The hyperfine ground state of a quantum dot with 17 nuclei

A spin 1/2, S₁, has H = Σ A S₁·I (model values, MHz) with 1 × ⁷⁵As (I = 3/2, A = 8), 4 × ⁷¹Ga (I = 3/2, A = 6) and 12 × ⁷¹Ga (I = 3/2, A = 5). Bound the lowest energy E₀.

Bounds are rounded outwards (lower ones down, upper ones up), term by term in the sums for δ. Errors come from the printed bounds.

E₀ is at least the sum of the minima of H's parts, and for spins a ≤ b a dot product lies between −a(b+1) and ab. Nucleus by nucleus, E₀ ≥ −8×(1/2)×(3/2 + 1) − 4×6×(1/2)×(3/2 + 1) − 12×5×(1/2)×(3/2 + 1) = −115.

Call the groups' total spins S₂ to S₄. A star of bonds has no sign problem, so by Perron–Frobenius the ground state has each at its largest size, K = 3/2 for S₂, 4×3/2 = 6 for S₃ and 12×3/2 = 18 for S₄. Lieb–Mattis gives its total spin, S = |3/2 + 6 + 18 − 1/2| = 25. The collinear state gives E₀ ≤ −(1/2)×(8×3/2 + 6×6 + 5×18) = −69, and group by group E₀ ≥ −8×(1/2)×(3/2 + 1) − 6×(1/2)×(6 + 1) − 5×(1/2)×(18 + 1) = −78.5.

Slice the couplings into nested layers, each with one coupling to a sum of spins S(…):
  2 S₁·S₂ ≥ −2×(1/2)×(3/2 + 1) = −2.5
  S₁·S(2,3) ≥ −1×(1/2)×(15/2 + 1) = −4.25
  5 S₁·S(2,3,4) ≥ −5×(1/2)×(51/2 + 1) = −66.25
So E₀ ≥ −73.

For spin 1/2 and A > 0 the ground state has every group up and the central spin down, mixed with single flip-flops. Its energy is −ΣAK/2 − δ, where the secular equation reads δ = Σ A²K/(2ΣAK + 2δ − A). Here 2ΣAK = 276 and A²K = 8²×3/2 = 96, 6²×6 = 216, 5²×18 = 450. The right side falls with δ, so upper and lower bounds alternate, starting from half the largest A:
  δ ≤ 4 gives δ ≥ 96/276 + 216/278 + 450/279 ≥ 0.347 + 0.776 + 1.612 = 2.735
  δ ≥ 2.735 gives δ ≤ 96/273.47 + 216/275.47 + 450/276.47 ≤ 0.352 + 0.785 + 1.628 = 2.765
  δ ≤ 2.765 gives δ ≥ 96/273.53 + 216/275.53 + 450/276.53 ≥ 0.3509 + 0.7839 + 1.6273 = 2.7621
  δ ≥ 2.7621 gives δ ≤ 96/273.5242 + 216/275.5242 + 450/276.5242 ≤ 0.351 + 0.784 + 1.6274 = 2.7624
So E₀ ≥ −(276/4 + 2.7624) = −71.7624, and E₀ ≤ −71.7621.

From above, couple spins of sizes a and b to c (a ⊗ b → c), step by step. In a coupled state Sᵢ acts as gᵢS(X) (projection theorem), with g = 1 at first. Joining X to Y adds the energy G times the product S(X)·S(Y), where G = Σ A gᵢgⱼ over the bonds between them:
  Align S(2,3,4) to 51/2: g = 1/17 for spin 3/2, 4/17 for spin 6 and 12/17 for spin 18.
  S₁ with S(2,3,4), 1/2 ⊗ 51/2 → 25: product (650 − 0.75 − 675.75)/2 = −13.25, G = 8×(1/17) + 6×(4/17) + 5×(12/17) = 92/17, energy −1219/17.
So E₀ ≤ −1219/17, with S = 25.

Diagonalizing 4 states certifies −71.7623 ≤ E₀ ≤ −71.7622 MHz. Measured from the upper end, and relative to the 2.7622 that it gains below the collinear state, the errors are 1565% for nuclei, 244% for groups, 45% for layers, <0.01% for δ's lower bound on E₀ and 2.0% for the coupled state. At total Sᶻ = 25, ⟨Sᶻ⟩ ≈ −0.480 for S₁, 1.497 for S₂, 5.994 for S₃ and 17.988 for S₄, which add up to it apart from rounding.